Random springs in a harmonic zigzag chain: the zero-point energy

Atoms of mass 1 on the infinite zigzag chain (short bonds join i to i + 1, and long bonds i to i + 2) have one displacement x each. A site has 2 short bonds and 2 long bonds. A bond costs ½K(x_i − x_j)², with K = 2 (short) and 1 (long), and each site has a tether x². Independently, with probability 1/2, each bond has its stiffness multiplied by 1/9.
Bound the quantum ground-state energy per atom, e, with ħ = 1.

Bounds and ranges, including those in percent, are rounded outwards (lower ends down, upper ends up). Gaps and other percentages come from the printed bounds.

Let ξ = 1 or 1/9 be the factor on a bond's stiffness, so that ξ_k = ⟨ξᵏ⟩ = 5/9, 41/81, 365/729, 3281/6561. With D the force-constant matrix in mass-weighted coordinates, e = ½ tr √D per atom. This is 1.377369 to 1.377370 if every ξ = 1, and 0.814613 to 0.814614 if every ξ = 1/9. It is jointly concave in the ξ's and, as a trace norm, jointly convex in their square roots. By Jensen's inequality, the uniform crystal with ξ = 5/9 gives e ≤ 1.1354, and that with ξ = 4/9 = ⟨√ξ⟩² gives e ≥ 1.0654. Raising one ξ lowers D^(−1/2), and with it the slope of e in any other, so e is also concave in the probability. Two pure domains thus give e ≥ 1/2 × 1.377369 + 1/2 × 0.814613 ≥ 1.0959.

At most μ₀ = 1 mode per atom can have ω > 0. The moments μ_k = tr Dᵏ per atom are sums over closed walks on the springs. Staying on one has the weight K(1/m_i + 1/m_j), and stepping to another at the same atom ±K/m (a tether is a spring with one end fixed). Using one bond j times brings a factor ξ_j:
μ₁ = 2 + 6ξ₁ = 16/3
μ₂ = 4 + 24ξ₁ + 20ξ₂ + 26ξ₁² = 958/27
μ₃ = 8 + 72ξ₁ + 120ξ₂ + 156ξ₁² + 72ξ₃ + 252ξ₁ξ₂ + 48ξ₁³ = 66104/243
μ₄ = 16 + 192ξ₁ + 480ξ₂ + 624ξ₁² + 576ξ₃ + 2016ξ₁ξ₂ + 384ξ₁³ + 272ξ₄ + 1184ξ₁ξ₃ + 594ξ₂² + 1156ξ₁²ξ₂ − 128ξ₁⁴ = 4954274/2187

Now 2e sums ω over the modes, and μ_k sums ω²ᵏ. By Hölder's inequality, e ≤ ½√(μ₀μ₁) ≤ 1.1548 and e ≥ ½√(μ₁³/μ₂) ≥ 1.0338. Polynomials that are nonnegative for ω ≥ 0 and have no odd power beyond ω, summed over the modes, do better:
(ω − 2)²(ω − 3)²(ω² + 10ω + 31) = ω⁶ − 32ω⁴ + 583ω² − 1500ω + 1116 ≥ 0, so 3000e ≤ 1116μ₀ + 583μ₁ − 32μ₂ + μ₃, or e ≤ 1.1207.
ω(ω − 2)²(ω − 3)²(31ω³ + 310ω² + 1111ω + 1500) = 31ω⁸ − 842ω⁶ + 8623ω⁴ − 50004ω² + 54000ω ≥ 0, so 108000e ≥ 50004μ₁ − 8623μ₂ + 842μ₃ − 31μ₄, or e ≥ 1.1070.

Such polynomials with n double roots need the moments up to μ_2n, and the best roots are Gauss nodes. The moments are exact, from an expansion in the fluctuations of ξ with the listed number of terms.
n | μ_2n/μ_(2n−1) | terms | e ≥ | e ≤ | gap/upper bound | seconds from n − 1 to n
2 | 8.33 | 91 | 1.1073 | 1.1199 | 1.1% | 0.003
3 | 9.03 | 543 | 1.11652 | 1.11821 | 0.15% | 0.005
4 | 9.38 | 2952 | 1.117830 | 1.118051 | 0.020% | 0.01
5 | 9.60 | 14892 | 1.118004 | 1.118037 | 0.0030% | 0.07
6 | 9.75 | 71549 | 1.118030 | 1.118035 | 0.00045% | 0.4
In all, 1.118030 ≤ e ≤ 1.118035.

The random mixture lies 2.010% to 2.012% above two pure domains. At other probabilities, with n = 7:
probability | μ₁ | μ₂ | e ≥ | e ≤ | excess over domains
0.1 | 112/15 | 65.475 | 1.328646 | 1.328648 | 0.571% to 0.572%
0.25 | 20/3 | 4330/81 | 1.252736 | 1.252738 | 1.298% to 1.299%
0.75 | 4 | 542/27 | 0.972208 | 0.972210 | 1.769% to 1.770%
0.9 | 3.2 | 2714/225 | 0.879083 | 0.879084 | 0.940% to 0.942%